First hole band in a continuum model of twisted bilayer MoSe₂ at 3.7°, with a 2 meV bias

Take a moiré period of 5.1 nm and a mass of 0.6 mₑ, rounded so that a wave p = (h, j), in reciprocal vectors 60° apart, costs 129|p|² = 129(h² + hj + j²) meV. Summing over g = (1, 0), (−1, 1), (0, −1), and with illustrative couplings, one valley's holes see −42 Σ cos(g·r + 50°) + 1 in layer 1 and −42 Σ cos(g·r − 50°) − 1 in layer 2. Tunnelling out of layer 2 multiplies by −24 Σ exp(iq·r), over q = (−1/3, −1/3), (2/3, −1/3), (−1/3, 2/3). Bloch vector k has p = k + G + K in layer 1 and k + G − K in layer 2, with K = (1/3, 1/3). G is any reciprocal vector. With bands E₁(k) ≤ E₂(k) ≤ …, bound the first one's width W and the gap Δ = min E₂ − max E₁, and test whether the band is topological.

Bounds not marked as approximate are rounded outwards (lower ones down, upper ones up), scaled squared distances up and margins down. Percentages and bounds on W and Δ come from the printed numbers.

The potential is at least −82 and the tunnelling at most 72 in norm, so H ≥ 129|p|² − 154. Using that on the waves beyond a cutoff, in the Schur complement, gives a lower matrix to set against Ritz's. At Γ and ±K, combine each wave with its turns by 120°, which takes (1, 0) to (−1, 1), and by 240°, weighted by 1, ωᵐ and ω²ᵐ, with ω = exp(2πi/3). H conserves this rotation index m, and the waves with |p|² ≤ 1/3 give these small matrices:

k | m | layer: diagonal entry | size of coupling | lowest level ≤ | with more waves
Γ | 0 | 1: 43 + 1 − 42 cos 50° ≈ 17.003; 2: 43 − 1 − 42 cos 50° ≈ 15.003 | 48 | −32.00 | [−47.93, −47.92]
Γ | 1 | 1: 43 + 1 − 42 cos 170° ≈ 85.362; 2: 43 − 1 − 42 cos 170° ≈ 83.362 | 24 | 60.35 | [26.61, 26.62]
Γ | 2 | 1: 43 + 1 − 42 cos 290° ≈ 29.64; 2: 43 − 1 − 42 cos 290° ≈ 27.64 | 24 | 4.62 | [0.24, 0.25]
K | 0 | 1: 43 + 1 − 42 cos 50° ≈ 17.00; 2: −1 | 24√3 | −34.53 | [−56.27, −56.26]
K | 1 | 1: 43 + 1 − 42 cos 290° ≈ 29.64 | – | 29.64 | [14.84, 14.85]
K | 2 | 1: 43 + 1 − 42 cos 170° ≈ 85.362 | – | 85.37 | [40.46, 40.47]
−K | 0 | 1: 1; 2: 43 − 1 − 42 cos 50° ≈ 15.00 | 24√3 | −34.15 | [−55.90, −55.89]
−K | 1 | 2: 43 − 1 − 42 cos 290° ≈ 27.64 | – | 27.64 | [13.22, 13.23]
−K | 2 | 2: 43 − 1 − 42 cos 170° ≈ 83.362 | – | 83.37 | [39.63, 39.64]

In the whole zone |k| ≤ 1/√3, and one lower matrix serves for all levels below 16 if the omitted waves lie higher:

waves | omitted waves at least | upper − lower for E₁ and E₂ at the corners
24 | 129(√(13/3) − 1/√3)² − 154 ≈ 138 | up to about 4.1
42 | 129(√(19/3) − 1/√3)² − 154 ≈ 331 | up to about 0.090
72 | 129(√(31/3) − 1/√3)² − 154 ≈ 743 | up to about 0.00051

The rotations and a mirror with complex conjugation leave 1/6 of the zone, a triangle with corners Γ = (0, 0), K′ = (2/3, −1/3) and K = (1/3, 1/3) (K′ is equivalent to −K). Cut it into cells, and let μ ≤ E₁ be the lower matrix's least eigenvalue. For any point c, μ − 129|k − c|² is concave in k, so its least value at the corners bounds the whole cell. With rounded entries, four triangles give E₁ ≥ −62.81:

corners | μ there | c | 129 × squared distance to c | least difference
Γ, (1/3, −1/6), (1/6, 1/6) | −47.93, −52.77, −52.93 | (0.24, 0) | 7.44, 2.71, 2.71 | −55.64
(1/6, 1/6), (1/3, −1/6), K | −52.93, −52.77, −56.27 | (0.33, 0.11) | 2.67, 9.76, 6.54 | −62.81
(1/3, −1/6), (1/2, 0), K | −52.77, −55.20, −56.27 | (0.33, 0.11) | 9.76, 2.88, 6.54 | −62.81
(1/3, −1/6), K′, (1/2, 0) | −52.77, −55.90, −55.20 | (0.55, −0.18) | 5.71, 2.49, 3.35 | −58.55

From above, freeze each cell's lowest state at its centre. Its energy is convex in k, so the corners prove E₁ ≤ −42.68:

corners | frozen state's energy there
Γ, (1/3, −1/6), (1/6, 1/6) | −42.85, −48.23, −48.35
(1/6, 1/6), (1/3, −1/6), K | −51.77, −42.68, −49.73
(1/3, −1/6), (1/2, 0), K | −44.28, −54.32, −48.18
(1/3, −1/6), K′, (1/2, 0) | −50.19, −52.91, −51.54

E₂ is bounded from below like E₁, after adding to the lower matrix a large multiple of the projector on the centre's lowest state, which has rank one. Conversely, E₁ ≤ −56.26940 at K, E₁ ≥ −47.92499 at Γ and E₂ ≤ 0.24653 at Γ, so Δ ≤ 48.17152 and W ≥ 8.34441. The slack is the distance to that, as a share of it. Now bisect the worst cell repeatedly, each half keeping its parent's bound if that is better. Here the corner values and distances aren't rounded.

triangles, at most | min E₁ ≥ | max E₁ ≤ | min E₂ ≥ | W ≤ | slack | time
4 | −62.68 | −42.68 | −2.58 | 20.00 | 140% | 0.2 s
16 | −56.72 | −47.71 | 0.24 | 9.01 | 8.0% | 0.7 s
64 | −56.26955 | −47.92495 | 0.24315 | 8.34460 | 0.0023% | 2.0 s

So 8.34441 ≤ W ≤ 8.34460 and 48.16810 ≤ Δ ≤ 48.17152 meV. The band is isolated, with Δ/W ≥ 5.7, and has m = 0, 0 and 0 at Γ, K and −K. Up to sign, their sum is the Chern number modulo 3, so that is a multiple of 3, perhaps zero.

As the bias (half of which is added to layer 1, and half taken from the last layer) varies from its 2 meV, these are the lowest state's m and the least margin by which it lies below the next:

bias | Γ | K | −K
0 | 0, by 48 | 0, by 70 | 0, by 70
5 | 0, by 48 | 0, by 72 | 0, by 67
15 | 0, by 47 | 0, by 77 | 0, by 62
40 | 0, by 43 | 0, by 91 | 0, by 52
80 | 0, by 37 | 0, by 99 | 0, by 41